Ternary alloy on the diamond lattice: how to share the energy among clusters

The infinite diamond lattice has sites (0,0,0), (1,1,1), repeated with periods (2,2,0), (2,0,2) and (0,2,2), with metric R² = x² + y² + z². Each site holds an atom X, Y or Z. An X or Y has the energy −μ, and a pair of them has V, labelled by its symmetry class and species. Z has no energy.

class | R² | example | pairs per site
1 | 3 | (0,0,0) to (1,1,1) | 2
3 | 11 | (0,0,0) to (−3,1,1) | 6

Bound the ground-state energy per site, E₀, for (V₁_XX, V₁_YY, V₁_XY, V₃_XX, V₃_YY, V₃_XY, μ_X, μ_Y) = (4, −2, 2, 1, 1, 1, 1, 3), (3, 1, −2, 1, 1, 1, 3, 9) and (12, 2, −5, −1, 2, 2, 7, 2).

With θ and P the fractions of sites and of ordered pairs that hold those species, the energy per site is E = 2V₁_XX P₁_XX + 2V₁_YY P₁_YY + 4V₁_XY P₁_XY + 6V₃_XX P₃_XX + 6V₃_YY P₃_YY + 12V₃_XY P₃_XY − μ_X θ_X − μ_Y θ_Y. If a cluster's energy ε averages to E over its symmetry images, then E₀ ≥ min ε. Equal shares divide each coefficient by the number of such terms in the cluster. Optimized shares, from a linear program, move weight between terms that are congruent under the lattice's symmetries. Consistent marginals also allow differences of congruent products that are not in H, which average to zero too. Every bound is checked exactly on all states. The clusters need not be nested, and a site's letter also stands for its value.

sites | cluster | terms in θ_X, θ_Y, P₁_XX, P₁_YY, P₁_XY, P₃_XX, P₃_YY, P₃_XY | states up to symmetry
4 | a (2,−2,0), b (0,0,0), c (3,−1,1), d (1,1,1) | 4, 4, 2, 2, 4, 2, 2, 4 | 27
6 | a (1,−1,−1), b (2,−2,0), c (0,0,0), d (3,−1,1), e (1,1,1), f (2,0,2) | 6, 6, 6, 6, 12, 3, 3, 6 | 92
8 | a (1,−1,−1), b (3,1,−1), c (2,−2,0), d (0,0,0), e (3,−1,1), f (1,1,1), g (0,−2,2), k (2,0,2) | 8, 8, 6, 6, 12, 9, 9, 18 | 771

The 4-site cluster can be checked by hand. The table below lists its states up to symmetry, with their sums of the terms in θ_X, θ_Y, P₁_XX, P₁_YY, P₁_XY, P₃_XX, P₃_YY, P₃_XY, and their energies.
For (4, −2, 2, 1, 1, 1, 1, 3), equal shares for (θ_X, θ_Y, P₁_XX, P₁_YY, P₁_XY, P₃_XX, P₃_YY, P₃_XY) are (−1/4, −3/4, 4, −2, 2, 3, 3, 3), which gives ε₁ ≥ −7/2.
For (3, 1, −2, 1, 1, 1, 3, 9), equal shares are (−3/4, −9/4, 3, 1, −2, 3, 3, 3), which gives ε₂ ≥ −5.
For (12, 2, −5, −1, 2, 2, 7, 2), equal shares are (−7/4, −1/2, 12, 2, −5, −3, 6, 6), which gives ε₃ ≥ −12.

abcd | sums of its terms | 4ε₁ | 4ε₂ | 4ε₃
ZZZZ | 0, 0, 0, 0, 0, 0, 0, 0 | 0 | 0 | 0
ZZZX | 1, 0, 0, 0, 0, 0, 0, 0 | −1 | −3 | −7
ZZZY | 0, 1, 0, 0, 0, 0, 0, 0 | −3 | −9 | −2
ZZXX | 2, 0, 0, 0, 0, 0, 0, 0 | −2 | −6 | −14
ZZXY | 1, 1, 0, 0, 0, 0, 0, 0 | −4 | −12 | −9
ZZYY | 0, 2, 0, 0, 0, 0, 0, 0 | −6 | −18 | −4
ZXZX | 2, 0, 1, 0, 0, 0, 0, 0 | 14 | 6 | 34
ZXZY | 1, 1, 0, 0, 1, 0, 0, 0 | 4 | −20 | −29
ZXXZ | 2, 0, 0, 0, 0, 1, 0, 0 | 10 | 6 | −26
ZXXX | 3, 0, 1, 0, 0, 1, 0, 0 | 25 | 15 | 15
ZXXY | 2, 1, 0, 0, 1, 1, 0, 0 | 15 | −11 | −48
ZXYZ | 1, 1, 0, 0, 0, 0, 0, 1 | 8 | 0 | 15
ZXYX | 2, 1, 1, 0, 0, 0, 0, 1 | 23 | 9 | 56
ZXYY | 1, 2, 0, 0, 1, 0, 0, 1 | 13 | −17 | −7
ZYZY | 0, 2, 0, 1, 0, 0, 0, 0 | −14 | −14 | 4
ZYXX | 2, 1, 0, 0, 1, 0, 0, 1 | 15 | −11 | −12
ZYXY | 1, 2, 0, 1, 0, 0, 0, 1 | −3 | −5 | 21
ZYYZ | 0, 2, 0, 0, 0, 0, 1, 0 | 6 | −6 | 20
ZYYX | 1, 2, 0, 0, 1, 0, 1, 0 | 13 | −17 | −7
ZYYY | 0, 3, 0, 1, 0, 0, 1, 0 | −5 | −11 | 26
XXXX | 4, 0, 2, 0, 0, 2, 0, 0 | 52 | 36 | 44
XXXY | 3, 1, 1, 0, 1, 1, 0, 1 | 42 | 10 | 17
XXYY | 2, 2, 0, 0, 2, 0, 0, 2 | 32 | −16 | −10
XYXY | 2, 2, 1, 1, 0, 0, 0, 2 | 24 | 16 | 86
XYYX | 2, 2, 0, 0, 2, 1, 1, 0 | 32 | −16 | −46
XYYY | 1, 3, 0, 1, 1, 0, 1, 1 | 14 | −10 | 23
YYYY | 0, 4, 0, 2, 0, 0, 2, 0 | −4 | −4 | 56

For (4, −2, 2, 1, 1, 1, 1, 3), take species Y where x + y − z ≡ 0, 1 mod 8; otherwise species Z (4-site cell). Its moments (θ_X, θ_Y, P₁_XX, P₁_YY, P₁_XY, P₃_XX, P₃_YY, P₃_XY) are (0, 1/2, 0, 3/8, 0, 0, 1/8, 0), so E₀ ≤ −9/4. The table gives a lowest state of each cluster under equal shares, and its lower bounds. Gaps, in brackets, are relative to the ordering energy (a uniformly random configuration’s energy minus this one’s), 8/3 + 9/4 = 59/12. Consistent marginals gain nothing over optimized shares on these clusters. An entry “same” repeats the bound to its left.

sites | lowest state | equal | optimized
4 | ZYZY | −7/2 (25%) | same
6 | ZZZYYY | −17/6 (12%) | same
8 | YZYYYYZY | −17/4 (41%) | −9/4

So E₀ = −9/4. On 8 sites equal shares pick YZYYYYZY, which, averaged over the cluster's symmetries, gives ⟨bʸ⟩ = 0 but ⟨aʸ⟩ = 1 (aˣ is 1 if a holds X, and otherwise 0), although these are congruent.

For (3, 1, −2, 1, 1, 1, 3, 9), take species Y where x ≡ 1 mod 2; otherwise species Z (2-site cell). Its moments are (0, 1/2, 0, 0, 0, 0, 0, 0), so E₀ ≤ −9/2. Gaps, in brackets, are relative to the ordering energy, −4/3 + 9/2 = 19/6. Consistent marginals gain nothing over optimized shares on these clusters.

sites | lowest state | equal | optimized
4 | ZXZY | −5 (16%) | same
6 | ZZZYYX | −29/6 (11%) | same
8 | XZYYXXZY | −13/2 (63%) | −9/2

So E₀ = −9/2. On 8 sites equal shares pick XZYYXXZY, which gives ⟨bˣ⟩ = 0 but ⟨aˣ⟩ = 1/2.

For (12, 2, −5, −1, 2, 2, 7, 2), take species Y where x + y − z ≡ 1 mod 8; species Z for 4; otherwise species X (4-site cell). Its moments are (1/2, 1/4, 1/8, 0, 3/16, 3/8, 0, 1/16), so E₀ ≤ −11/2. Gaps, in brackets, are relative to the ordering energy, 11/9 + 11/2 = 121/18.

sites | lowest state | equal | optimized | marginals
4 | ZXXY | −12 (97%) | same | same
6 | ZXYZXY | −25/3 (42%) | same | same
8 | XZYYXXXY | −49/4 (100.4%) | −87/13 (18%) | −31/5 (10%)

So −31/5 ≤ E₀ ≤ −11/2. On 8 sites optimized shares still allow ZZXYZXYY (6/13), ZXXXZZYX (2/13), ZXXYZXXY (3/13) and XZYYXXXY (2/13), which give ⟨aʸcˣdˣkˣ⟩ = 1/13 but ⟨aʸcˣdˣgˣ⟩ = 0.

The linear programs for the two largest clusters took 0.04 s on 6 sites and 0.3 s on 8 sites.